An off-centre donor in a flat parabolic dot and a perpendicular magnetic field

The confinement has ω_x = 1 and ω_y = 1, and B = 2 lies along z. In effective atomic units and without spin, H = ½(p + A)² + ½(x − 0.5)² + ½y² − 1/r, with A = (−y, x). Enclose E, the lowest level, in the 2D continuum.

Bounds, including intermediate ones, are rounded outwards (lower ones down, upper ones up), and each ε up to which W ≥ 0 is proved is rounded down. Gaps and percentages come from the printed numbers.

Expanded, H = H₀ − 1/r with H₀ = ½p² + r² − ½x + L_z + 0.125. Its normal modes have Ω⁴ − 6Ω² + 1 = 0, or Ω = 0.4142 and 2.414. So its spectrum starts at E₀ ≈ 1.414.

By the diamagnetic inequality, 0.47(p + A)² − 1/r ≥ −2/0.94. The rest of H is at least 0.252, so E ≥ −1.876. Giving 0.22p² to the attraction puts its level n = 1/2 at −2/0.44. Then H₀ − 0.22p² has Ω⁴ − 4.24Ω² + 0.0144 = 0, or Ω = 0.05830 and 2.058; and a classical minimum of −11/24, so it's at least 0.599. Together, E ≥ −3.947. From above, the trial function e^(−λr) with n, m = 1/2, 0 has ⟨H⟩ = 0.5λ² − 2λ + 0.125 + 1.5/λ², and λ = 2.3 gives E ≤ −1.546.

To prove E ≥ ε, show that H − ε has no negative eigenvalue. For a share t of the kinetic energy, write H − ε = [t(p² + λ²)/2 − 1/r] + W. The bracket is diagonal in the Sturmians, which are Coulomb functions with the common exponent λ and ⟨1/r⟩ = 1. Its entries are tλn − 1, with n = radial nodes + |m| + ½, so only the first few are negative. If W ≥ 0, then W ≥ WP(PWP)⁻¹PW for any projector P (Aronszajn), and with P on a few Sturmians that leaves a finite matrix. For one function φ, with w = ⟨s, Wφ⟩ on each Sturmian s, the determinant changes sign, so that one negative eigenvalue is lifted, if ⟨φ, Wφ⟩ + Σw²/(tλn − 1) < 0. Sturmians left out of a table have w = 0.

Take t = 0.47, λ = 2.5 and ε = −1.679. Then H₀ − 0.235p² has Ω⁴ − 4.12Ω² + 0.0036 = 0, or Ω = 0.02956301 and 2.029563; and a classical minimum of −47/48, so it's at least 0.050396. That is at least ε + tλ²/2 = −0.21025, so W ≥ 0. For the single Sturmian φ with n, m = 1/2, 0, which L_z annihilates,
  Wφ = [0.6625/r − 1.321 + r² − ½x]φ.
The table has each operator's element between s and φ at λ = 1. By scaling, w is their sum with the weights −1.321/2.5 = −0.5284, 1/2.5³ = 0.064 and −0.5/2.5² = −0.08, plus 0.6625 for s = φ.
s (n, m) | overlap | r² | x | w | tλn − 1 | w²/(tλn − 1)
1/2, 0 | 1/2 | 3/4 | 0 | 0.44630 | −0.4125 | −0.48287
3/2, 0 | −1/2 | −9/4 | 0 | 0.12020 | 0.7625 | 0.018948
3/2, 1 | 0 | 0 | 3√2/8 | −0.042426 | 0.7625 | 0.00236
3/2, −1 | 0 | 0 | 3√2/8 | −0.042426 | 0.7625 | 0.00236
5/2, 0 | 0 | 9/4 | 0 | 0.14400 | 1.9375 | 0.010702
5/2, 1 | 0 | 0 | −√6/8 | 0.024495 | 1.9375 | 3.10e-4
5/2, −1 | 0 | 0 | −√6/8 | 0.024495 | 1.9375 | 3.10e-4
7/2, 0 | 0 | −3/4 | 0 | −0.048000 | 3.1125 | 7.40e-4
The last column and ⟨φ, Wφ⟩ = 0.44630 add up to −8.4e-4 < 0. That lifts the bracket's only negative entry, so E ≥ −1.679.

A mixture φ = Σ c·s does better, at t = 0.45, λ = 3 and ε = −1.61. Then H₀ − 0.225p² has Ω⁴ − 4.2Ω² + 0.01 = 0, or Ω = 0.048809 and 2.0488; and a classical minimum of −0.5625, so it's at least 0.48630. That covers ε + tλ²/2 = 0.415. With ⟨X⟩ for ⟨s, Xφ⟩ at λ = 3,
  w = ⟨s, Wφ⟩ = 1.65·n·c − 2.765⟨1⟩ + ⟨r²⟩ − 0.5⟨x⟩, as L_z annihilates φ.
s (n, m) | c | ⟨1⟩ | ⟨r²⟩ | ⟨x⟩ | w | tλn − 1 | w²/(tλn − 1)
1/2, 0 | 6 | 1.1667 | 0.25000 | 0 | 1.9741 | −0.325 | −11.991
3/2, 0 | −1 | −1.5000 | −0.86111 | 0 | 0.81139 | 1.025 | 0.64230
3/2, 1 | 0 | 0 | 0 | 0.53033 | −0.26517 | 1.025 | 0.0686
3/2, −1 | 0 | 0 | 0 | 0.53033 | −0.26517 | 1.025 | 0.0686
5/2, 0 | 0 | 0.333333 | 1.08333 | 0 | 0.16166 | 2.375 | 0.0110
5/2, 1 | 0 | 0 | 0 | −0.44227 | 0.22114 | 2.375 | 0.0206
5/2, −1 | 0 | 0 | 0 | −0.44227 | 0.22114 | 2.375 | 0.0206
7/2, 0 | 0 | 0 | −0.58333 | 0 | −0.58333 | 3.725 | 0.0913
7/2, 1 | 0 | 0 | 0 | 0.096225 | −0.048113 | 3.725 | 6.21e-4
7/2, −1 | 0 | 0 | 0 | 0.096225 | −0.048113 | 3.725 | 6.21e-4
9/2, 0 | 0 | 0 | 0.11111 | 0 | 0.11111 | 5.075 | 0.00243
Here Σ cw = 11.03 and the last column sums to −11.06. Their total is negative, so E ≥ −1.61.

Now P takes all Sturmians with n ≤ N. The upper bound is Rayleigh–Ritz's in the same shells, with its own λ, and both are checked in interval arithmetic.
N | functions | λ | t | lower | upper | gap/binding | seconds, given λ
1/2 | 1 | 2.4 | 0.47 | −1.664 | −1.546 | 0.039 | 0.02
3/2 | 4 | 3 | 0.45 | −1.594 | −1.5760 | 0.0060 | 0.02
5/2 | 9 | 2.5 | 0.47 | −1.5861 | −1.5815 | 0.0015 | 0.01
9/2 | 25 | 4 | 0.327 | −1.583180 | −1.583021 | 5.3e-5 | 0.03
13/2 | 49 | 4 | 0.32 | −1.5830931 | −1.5830886 | 1.5e-6 | 0.02
19/2 | 100 | 5 | 0.22 | −1.583090069 | −1.583090049 | 6.7e-9 | 0.04
With E₀ ≈ 1.4142135624, the binding energy obeys 2.997303611 ≤ E₀ − E ≤ 2.997303632, and relative gaps use its lower end. The earlier lower bounds fall short of the best upper one by 9.8% (diamagnetic inequality), 79% (shared kinetic energy), 3.2% (one-function projection) and 0.90% (mixture).

Perturbation theory from −2 adds 0.5 at first order, and −159/1024 (|m| = 0) and −21/1024 (|m| = 1) at second order. Its total, −1.6758, is below the best lower bound by 3.1% of the binding energy.

Keeping only the lowest angular momenta, at N = 9/2 and the same λ, with t searched afresh:
max abs(m) | its weight in ψ at N = 19/2 (uncertified) | lower | upper
0 | 0.9965 | −1.5876 | −1.573
1 | 0.0034 | −1.58320 | −1.58296
2 | 1.7e-5 | −1.583181 | −1.583021
3 | 1.3e-7 | −1.583180 | −1.583021

At N = 9/2 and λ = 4, a small t leaves more Sturmians with tλn < 1, and a large t makes W ≥ 0 fail sooner:
t | 1/(tλ) | W ≥ 0 is proved up to ε = | lower
0.03 | 8.33 | 1.148 | none found
0.08 | 3.13 | 0.704 | −1.5844
0.2 | 1.25 | −0.377 | −1.58333
0.327 | 0.765 | −1.574 | −1.583180
0.41 | 0.610 | −2.479 | −2.479

The best Ritz function's moments (uncertified), with the first trial's in brackets, are ⟨1/r⟩ ≈ 4.41 (4.60), ⟨x²⟩ ≈ 0.134 (0.142), ⟨y²⟩ ≈ 0.131 (0.142), ⟨x⟩ ≈ 0.0404 (0) and ⟨L_z⟩ ≈ −0.00189 (0).

Varying B:
B | E₀ | binding at least | at most
0.7 | 1.059 | 2.7645 | 2.7646
1.4 | 1.221 | 2.8728 | 2.8730
2 | 1.414 | 2.9973 | 2.9974
2.8 | 1.720 | 3.1829 | 3.1832

The lowest level of H + gx is concave in g, and its slope is the mean ⟨x⟩. So the chords between lower bounds at ±g and E ≤ −1.583090049 enclose that mean.
g | lower at g | lower at −g | mean ≥ | ≤
0.1 | −1.579468956 | −1.587546860 | 0.0362 | 0.0446
0.01 | −1.582690640 | −1.583497851 | 0.03994 | 0.04079
0.002 | −1.583009516 | −1.583170957 | 0.04026 | 0.04046